Heat-bath dynamics of the paths of a 4-state Markov chain

A doubly infinite sequence of the letters a, b, c, d is a stationary Markov chain, whose transition matrix is [[2,1,0,1], [2,0,1,1], [1,2,1,0], [0,2,0,2]]/4. At rate 1 each site is redrawn given all the others. Bound the generator's gap Δ in equilibrium.

All bounds are rounded outwards (lower ones down, upper ones up). The percentage width comes from the printed bounds, as does the percentage after “at least”, which is rounded down.

Minus the generator is H = Σhᵢ, with projectors hᵢ = 1 − (conditional average over site i). In each context, with a dot for that site, the odds of a:b:c:d are
2:1:0:0 in a·a
1:0:0:1 in a·b b·d
2:1:0:2 in a·d
4:0:1:0 in b·a
1:0:1:1 in b·b
2:4:1:0 in c·a
1:0:2:0 in c·b
0:2:1:0 in c·c
1:2:0:0 in c·d
0:1:0:2 in d·d
Elsewhere its value is forced.
The moves connect all fillings of 4 or more sites, so only constants are invariant.

Path coupling gives Δ ≥ κ if a one-site difference between two copies always heals faster, by κ, than it spreads. The same update rule extends to forbidden configurations, so the copies may pass through those. The difference heals at rate 1, and spreads at the total variation by which it shifts a neighbour's law. When the site beyond is a, b, c, d, that is:
difference | left | right | worst total
a/b | 1/2, 7/15, 4/7, 1 | 1/3, 1/3, 1, 1/5 | 2
a/c | 2/3, 4/5, 2/7, 0 | 8/21, 2/3, 1/3, 7/15 | 22/15
a/d | 2/5, 1/2, 1/7, 2/3 | 2/3, 1/2, 0, 2/5 | 4/3
b/c | 1, 2/3, 2/3, 1 | 4/7, 1/3, 2/3, 2/3 | 5/3
b/d | 1/5, 1/3, 2/3, 1/3 | 1, 2/3, 1, 1/2 | 5/3
c/d | 4/5, 1, 1/3, 2/3 | 3/7, 1, 1/3, 2/3 | 2
So κ = 1 − 2 = −1, which fails.

H² is H plus anticommutators, and only nearby ones can be negative. They obey {hᵢ,hⱼ} ≥ −c(hᵢ + hⱼ), with c the largest canonical correlation below 1 between the two sites, given the rest. The leading cases, one for each nonzero value:
context | joint weights | c²
a··a | [[8,4,0,0], [4,0,1,0], [0,0,0,0], [0,4,0,0]] | 45x² − 26x + 2 = 0, x = (13 + √79)/45
a··b | [[2,0,0,2], [1,0,1,1], [0,0,0,0], [0,0,0,2]] | 45x² − 20x + 2 = 0, x = (10 + √10)/45
b··a | [[8,4,0,0], [0,0,0,0], [2,4,1,0], [0,4,0,0]] | 315x² − 116x + 8 = 0, x = 0.276
b··b | [[4,0,0,4], [0,0,0,0], [1,0,2,0], [0,0,0,4]] | 60x² − 53x + 8 = 0, x = (53 + √889)/120
b··c | [[0,2,0,0], [0,0,0,0], [0,2,1,0], [0,2,0,0]] | 2/9
c··a | [[4,2,0,0], [8,0,2,0], [2,4,1,0], [0,0,0,0]] | 6615x² − 2391x + 100 = 0, x = 0.313
c··b | [[2,0,0,2], [4,0,4,4], [1,0,2,0], [0,0,0,0]] | 1134x² − 243x + 2 = 0, x = (27 + √617)/252
c··c | [[0,1,0,0], [0,0,2,0], [0,2,1,0], [0,0,0,0]] | 5/9
c··d | [[2,1,0,2], [4,0,0,4], [1,2,0,0], [0,0,0,0]] | 945x² − 402x + 1 = 0, x = 0.423
d··b | [[0,0,0,0], [1,0,1,1], [0,0,0,0], [0,0,0,2]] | 4/9
So c ≤ 0.831: H² ≥ (1 − 2c)H has coefficient −0.662 and fails.

The transfer matrix on a, b, c, d is [[2,1,0,1], [2,0,1,1], [1,2,1,0], [0,2,0,2]]/4. From (x − 1)(64x³ − 16x² − 8x + 3) = 0 its top eigenvalue is 1, with left vector (14, 12, 4, 13) and right (1, 1, 1, 1). So P(aa) = 7/43, P(ab) = 7/86, P(ad) = 7/86, P(ba) = 6/43, P(bc) = 3/43, P(bd) = 3/43, P(ca) = 1/43, P(cb) = 2/43, P(cc) = 1/43, P(db) = 13/86, P(dd) = 13/86.

Upper bounds. A test function Σₓe^(ikx)uₓ gives Δ ≤ f/S, its Dirichlet form over its variance, per site. Below, [w] is 1 where the string w occurs and 0 elsewhere. For u = [b] at k = π, f sums probability × rate × |change|² over one direction of each move that contributes: a(b→a)a 7/172 × 2/3 × 1; a(b→a)d 7/344 × 2/5 × 1; a(d→b)d 7/172 × 1/5 × 1; c(b→a)a 1/43 × 2/7 × 1; c(b→a)d 1/86 × 1/3 × 1; c(c→b)a 1/172 × 4/7 × 1; c(c→b)c 1/172 × 2/3 × 1; d(d→b)d 13/172 × 1/3 × 1. S is the Fourier sum of the covariances at all distances, and both come from unrounded values. The best few distinct bounds from each length of string, with k the best multiple of π/2 or π/3 for each u:
u | mean | covariance at distance 0, 1, … | k | S | f | Δ ≤
[b] | 12/43 | 372/1849, −144/1849, 99/3698 | π | 444/989 | 0.0863 | 0.193
[b] − [c] | 8/43 | 624/1849, −236/1849, 389/7396 | π | 752/989 | 907/6020 | 0.199
[b] − [d] | −1/43 | 1074/1849, −130/1849, 0.0721 | π | 918/989 | 0.264 | 0.285
[c] − [d] | −9/43 | 650/1849, 483/3698, 235/7396 | 0 | 0.68867 | 0.18386 | 0.267
[bc] | 3/43 | 120/1849, −9/1849, 57/14792 | π | 2/23 | 53/1290 | 0.473
[db] | 13/86 | 949/7396, −169/7396, −117/29584 | π | 689/3956 | 71/1032 | 0.396
Optimizing u on 2, 3, 4, 5 sites (7, 19, 51, 137 parameters, 0.1 s) gives Δ ≤ 0.114, 0.0840, 0.0787, 0.0775 at k = π.

Lower bounds. Let εₘ be the least nonzero level of m consecutive terms with the worst fixed boundary. Terms more than 1 apart commute, so their products are ≥ 0, and ‖h‖ ≤ 1. Squaring the block and adding its translates, as Knabe did, then gives Δ ≥ (mεₘ − 1)/(m − 1), which no length below makes positive. A semidefinite program also finds a γ for which H² − γH splits into positive m-term pieces and positive distant products, so Δ ≥ γ.
m | largest matrix | εₘ ≥ | that boundary | unknowns in the program | γ | seconds
2 | 7 | 0.1692 | b…b | 17 | fails (≈ −0.46) | 0.04
3 | 21 | 0.0373 | b…c | 181 | fails (≈ −0.034) | 0.08
4 | 57 | 0.00997 | a…c | 1495 | 0.0343 | 2
5 | 154 | 0.0133 | a…c | – | not run | 0.1

So 0.0343 ≤ Δ ≤ 0.0775, a width of 56% of the upper bound. The level ε₅ ≤ 0.0134, with 1, 9, 31, 41, 18% of its energy on successive terms, lies at least 60% below Δ: the ends put it inside the bulk gap.